Order of two Bloch levels at Z in a tetragonal lattice with space group P42₁2

A particle in the infinite continuum has H = −∇² + V, with

V = 0.8 C₁ + 1.5 C₂ − 0.8 C₃
C₁ = cos x sin z − cos y sin z
C₂ = cos x cos y cos z
C₃ = sin 2x sin y cos z + sin x sin 2y cos z

The coordinates are the phases bᵢ·r of the cell's reciprocal basis, so ∇² = ∂x² + ∂y² + 1.5∂z², with energies in units of ħ²b₁²/2m. Reciprocal vectors G = (h, j, l) have integer entries, and |G|² = h² + j² + 1.5l².

At Bloch vector k = (0, 0, 1/2), sector A is odd under (x, y, z) → (−x + π, y + π, −z) and (−y, −x, −z). Sector B is even under (−x + π, y + π, −z) and (y + π, −x + π, z). Bound their lowest levels, E_A and E_B, and Δ = E_B − E_A.

Bounds are rounded outwards (lower ones down, upper ones up). Percentages, and bounds on Δ for this V, come from the printed numbers.

Term by term V ≥ −(0.8×2 + 1.5×1 + 0.8×2) = −4.7, and subdividing the cell proves V ≥ v = −2.2.

Sector A has symmetrized waves of kinetic energy 0.375, 1.375, 2.375, …, of which 14 are needed.

function | kinetic energy t | mean square
f₁ = sin(z/2) | 0.375 | 1/2
f₂ = cos x cos(z/2) − cos y cos(z/2) | 1.375 | 1/2
f₃ = cos x cos y sin(z/2) | 2.375 | 1/8
f₄ = sin(3z/2) | 3.375 | 1/2
f₅ = cos 2x sin(z/2) + cos 2y sin(z/2) | 4.375 | 1/2
f₆ = cos x cos(3z/2) − cos y cos(3z/2) | 4.375 | 1/2
f₇ = cos 2x cos y cos(z/2) − cos x cos 2y cos(z/2) | 5.375 | 1/4
f₈ = sin 2x sin y sin(z/2) + sin x sin 2y sin(z/2) | 5.375 | 1/4
f₉ = cos x cos y sin(3z/2) | 5.375 | 1/8
f₁₀ = cos 2x sin(3z/2) + cos 2y sin(3z/2) | 7.375 | 1/2
f₁₁ = cos 2x cos y cos(3z/2) − cos x cos 2y cos(3z/2) | 8.375 | 1/4
f₁₂ = sin 2x sin y sin(3z/2) + sin x sin 2y sin(3z/2) | 8.375 | 1/4
f₁₃ = sin 3x sin y cos(z/2) − sin x sin 3y cos(z/2) | 10.375 | 1/4
f₁₄ = sin 3x sin y cos(3z/2) − sin x sin 3y cos(3z/2) | 13.375 | 1/4

C₁f₁ = (1/2) f₂ − (1/2) f₆
C₂f₁ = −(1/2) f₃ + (1/2) f₉
C₃f₁ = −(1/2) f₈ + (1/2) f₁₂
Vf₁ = 0.4 f₂ − 0.75 f₃ − 0.4 f₆ + 0.4 f₈ + 0.75 f₉ − 0.4 f₁₂
C₁f₂ = (1/2) f₁ − f₃ + (1/2) f₄ + (1/4) f₅ − f₉ + (1/4) f₁₀
C₂f₂ = −(1/4) f₂ − (1/4) f₆ + (1/4) f₇ + (1/4) f₁₁
C₃f₂ = (1/4) f₁₃ + (1/4) f₁₄
Vf₂ = 0.4 f₁ − 0.375 f₂ − 0.8 f₃ + 0.4 f₄ + 0.2 f₅ − 0.375 f₆ + 0.375 f₇ − 0.8 f₉ + 0.2 f₁₀ + 0.375 f₁₁ − 0.2 f₁₃ − 0.2 f₁₄

So f₁ has energy θ = 0.375, and squared couplings (after normalization) w₂ = 0.4² = 0.16, w₃ = 0.75²/4 = 0.140625, w₆ = 0.4² = 0.16, w₈ = 0.4²/2 = 0.08, w₉ = 0.75²/4 = 0.140625 and w₁₂ = 0.4²/2 = 0.08. Orthogonal to f₁ and f₂, H ≥ t + v ≥ 2.375 − 2.2 = 0.175. So E = −0.18 is a lower bound if the Schur complement of H − E on f₁ and f₂ is nonnegative. Each other function lowers that by at most the product of its couplings over t + v − E, which leaves 1/2 × [[a, b], [b, c]], with
a = 0.555 − 0.140625/0.355 − 0.16/2.355 − 0.220625/3.355 − 0.08/6.355 ≥ 0.012
c = 1.18 − 0.16/0.355 − 0.16/1.355 − 0.180625/2.355 − 0.2303125/3.355 − 0.04/5.355 − 0.0703125/6.355 − 0.02/8.355 − 0.02/11.355 ≥ 0.443
|b| = |0.4 − 0.15/0.355 − 0.15/2.355 + 0.15/3.355| ≤ 0.042
As a > 0 and ac ≥ b², E_A ≥ −0.18. From above, f₁ + u f₂ has energy (0.375 + 0.8 u + u²)/(1 + u²), and u = −0.49 gives E_A ≤ 0.18.

Sector B starts at t = 0.375, 1.375, 2.375, …, of which 14 are needed.

function | t | mean square
g₁ = cos(z/2) | 0.375 | 1/2
g₂ = cos x sin(z/2) − cos y sin(z/2) | 1.375 | 1/2
g₃ = cos x cos y cos(z/2) | 2.375 | 1/8
g₄ = cos(3z/2) | 3.375 | 1/2
g₅ = cos 2x cos(z/2) + cos 2y cos(z/2) | 4.375 | 1/2
g₆ = cos x sin(3z/2) − cos y sin(3z/2) | 4.375 | 1/2
g₇ = sin 2x sin y cos(z/2) + sin x sin 2y cos(z/2) | 5.375 | 1/4
g₈ = cos 2x cos y sin(z/2) − cos x cos 2y sin(z/2) | 5.375 | 1/4
g₉ = cos x cos y cos(3z/2) | 5.375 | 1/8
g₁₀ = cos 2x cos(3z/2) + cos 2y cos(3z/2) | 7.375 | 1/2
g₁₁ = sin 2x sin y cos(3z/2) + sin x sin 2y cos(3z/2) | 8.375 | 1/4
g₁₂ = cos 2x cos y sin(3z/2) − cos x cos 2y sin(3z/2) | 8.375 | 1/4
g₁₃ = sin 3x sin y sin(z/2) − sin x sin 3y sin(z/2) | 10.375 | 1/4
g₁₄ = sin 3x sin y sin(3z/2) − sin x sin 3y sin(3z/2) | 13.375 | 1/4

C₁g₁ = (1/2) g₂ + (1/2) g₆
C₂g₁ = (1/2) g₃ + (1/2) g₉
C₃g₁ = (1/2) g₇ + (1/2) g₁₁
Vg₁ = 0.4 g₂ + 0.75 g₃ + 0.4 g₆ − 0.4 g₇ + 0.75 g₉ − 0.4 g₁₁
C₁g₂ = (1/2) g₁ − g₃ − (1/2) g₄ + (1/4) g₅ + g₉ − (1/4) g₁₀
C₂g₂ = (1/4) g₂ − (1/4) g₆ − (1/4) g₈ + (1/4) g₁₂
C₃g₂ = −(1/4) g₁₃ + (1/4) g₁₄
Vg₂ = 0.4 g₁ + 0.375 g₂ − 0.8 g₃ − 0.4 g₄ + 0.2 g₅ − 0.375 g₆ − 0.375 g₈ + 0.8 g₉ − 0.2 g₁₀ + 0.375 g₁₂ + 0.2 g₁₃ − 0.2 g₁₄

Here θ = 0.375, and w₂ = 0.4² = 0.16, w₃ = 0.75²/4 = 0.140625, w₆ = 0.4² = 0.16, w₇ = 0.4²/2 = 0.08, w₉ = 0.75²/4 = 0.140625 and w₁₁ = 0.4²/2 = 0.08. Keeping g₁ and g₂, with E = −0.36 below 2.375 − 2.2:
a = 0.735 − 0.140625/0.535 − 0.16/2.535 − 0.220625/3.535 − 0.08/6.535 ≥ 0.334
c = 2.11 − 0.16/0.535 − 0.16/1.535 − 0.180625/2.535 − 0.2303125/3.535 − 0.04/5.535 − 0.0703125/6.535 − 0.02/8.535 − 0.02/11.535 ≥ 1.548
|b| = |0.4 + 0.15/0.535 + 0.15/2.535 − 0.15/3.535| ≤ 0.698
As a > 0 and ac ≥ b², E_B ≥ −0.36. From above, g₁ + u g₂ has energy (0.375 + 0.8 u + 1.75 u²)/(1 + u²), and u = −0.27 gives E_B ≤ 0.27.

So far −0.54 ≤ Δ ≤ 0.45, which leaves the order open. Now let P project on a sector's n functions of least kinetic energy, listed above or not. Ritz's upper bound ignores the rest. Schur's lower bound keeps the couplings to them, but lowers V to −2.2 among them. Aronszajn's lowers W = V + 2.2 ≥ 0 to WP(PWP)⁻¹PW, and also bounds the second level, which Temple's inequality needs.

sector | n | Ritz (upper) | Schur | Aronszajn | Temple | (upper − best lower)/splitting | time
A | 1 | 0.38 | −0.97 | −0.89 | no bound | 7471% | 4 ms
A | 3 | 0.17 | 0.00 | 0.02 | −0.99 | 882% | 4 ms
A | 9 | 0.084 | 0.065 | 0.066 | −0.073 | 106% | 4 ms
A | 20 | 0.07092 | 0.06998 | 0.07000 | 0.05560 | 5.4% | 5 ms
A | 46 | 0.070151 | 0.070119 | 0.070120 | 0.069301 | 0.18% | 9 ms
A | 104 | 0.07012286 | 0.07012281 | 0.07012281 | 0.07012110 | 0.00029% | 24 ms
B | 1 | 0.38 | −0.97 | −0.89 | no bound | 7471% | 5 ms
B | 3 | 0.17 | −0.04 | −0.02 | −0.45 | 1118% | 5 ms
B | 9 | 0.064 | 0.049 | 0.050 | 0.001 | 82% | 5 ms
B | 20 | 0.05386 | 0.05299 | 0.05300 | 0.04698 | 5.1% | 5 ms
B | 46 | 0.053134 | 0.053122 | 0.053122 | 0.052977 | 0.071% | 11 ms
B | 104 | 0.05312367 | 0.05312364 | 0.05312364 | 0.05312308 | 0.00018% | 62 ms

Hence −0.01699922 ≤ Δ ≤ −0.01699914, and B is lower. Among all the levels at this k (uncertified), E_A is band 2 and E_B is band 1.

First-order perturbation theory gives Δ = 0, missing the splitting. Second order gives 0.375 − 0.16/1 − 0.140625/2 − 0.16/4 − 0.220625/5 − 0.08/8 ≈ 0.0506 for A, which is provably too low, by about 115% of |Δ|. For B it gives 0.375 − 0.16/1 − 0.140625/2 − 0.16/4 − 0.220625/5 − 0.08/8 ≈ 0.0506, which is provably too low, by about 15% of |Δ|.

With λV in place of V, second order predicts Δ ≈ 0 at every λ.

λ | certified Δ
−1 | [0.0169, 0.0170]
0.25 | [−0.000412, −0.000411]
0.5 | [−0.00302, −0.00301]
1 | [−0.0170, −0.0169]
2 | [−0.0393, −0.0392]
4 | [−0.0170, −0.0169]